Building the Kantorovich potential of three dipoles on 6 sites of a triangular lattice

A finite lattice model has three dipoles, at most one per site. Along two unit vectors at 60°, the sites are A (1,0), B (3,0), C (1,1), D (2,1), E (0,2), F (1,2):

  A   B
   C D
  E F

The dipolar pair energy 200/r³ is rounded to w = 200, 38, 25, 11 at squared distances r² = 1, 3, 4, 7. The mean occupations are ρ = A 0.4, B 0.3, C 0.8, D 0.6, E 0.4, F 0.5. A plan is a mixture of configurations (lists of occupied sites) with these means, and V is the least mean repulsion of any plan. No quantum state with these occupations has less.

The pair energies are
   B   C   D   E   F
A 25 200  38  38  25
B     38 200  11  25
C        200 200 200
D             38 200
E                200

Given any potential u on the sites, call a configuration's repulsion minus its sum of u its net energy. If c is the lowest of the 20 net energies, averaging gives V ≥ c + Σ u_i ρ_i. Start from the Hartree potential Σ_{j≠i} w_ij ρ_j, rounded: u = A 218, B 177, C 391, D 350, E 301, F 378. The lowest is ADE, with c = 114 − 218 − 350 − 301 = −755, so V ≥ −755 + 972.5 = 217.5.

If every lowest configuration has at most k dipoles in a set S, but ρ(S) > k, raising u on S by δ gains δ(ρ(S) − k), until a fuller configuration ties. Each step scans many sets for an S with a large gain. It lists the configurations that are lowest, then one that ties with them soonest and its present net energy.
1. S = CDF has ρ = 1.9 but gets 1 from ADE. ADF has 2 there, at 263 − 218 − 350 − 378 = −683, so δ = 72. Now u = (218, 177, 463, 422, 301, 450), c = −827, V ≥ 282.3.
2. S = CD has ρ = 1.4 but gets 1 from ADE, ADF, BCF. CDE has 2 there, at 438 − 463 − 422 − 301 = −748, so δ = 79. Now u = (218, 177, 542, 501, 301, 450), c = −906, V ≥ 313.9.
3. S = AC has ρ = 1.2 but gets 1 from ADE, ADF, BCF, CDE. ACD has 2 there, at 438 − 218 − 542 − 501 = −823, so δ = 83. Now u = (301, 177, 625, 501, 301, 450), c = −989, V ≥ 330.5.
4. S = ACEF has ρ = 2.1 but gets 2 from ACD, ADE, ADF, BCF, CDE. ACF has 3 there, at 425 − 301 − 625 − 450 = −951, so δ = 38. Now u = (339, 177, 663, 501, 339, 488), c = −1065, V ≥ 334.3.

The lowest configurations can now be mixed into ρ, and such a plan attains the bound:
probability | configuration | repulsion | sum of u
0.3 | BCF | 38 + 25 + 200 = 263 | 1328
0.3 | CDE | 200 + 200 + 38 = 438 | 1503
0.1 | ACD | 200 + 38 + 200 = 438 | 1503
0.1 | ACF | 200 + 25 + 200 = 425 | 1490
0.1 | ADE | 38 + 38 + 38 = 114 | 1179
0.1 | ADF | 38 + 25 + 200 = 263 | 1328
Hence V = 0.3·263 + 0.3·438 + 0.1·438 + 0.1·425 + 0.1·114 + 0.1·263 = 334.3, which is 152.21 below the mean field, Σ_{i<j} w_ij ρ_i ρ_j = 486.51. Relative to that 152.21, the gap was 77% initially, 34% after step 1, 13% after step 2 and 2.5% after step 3.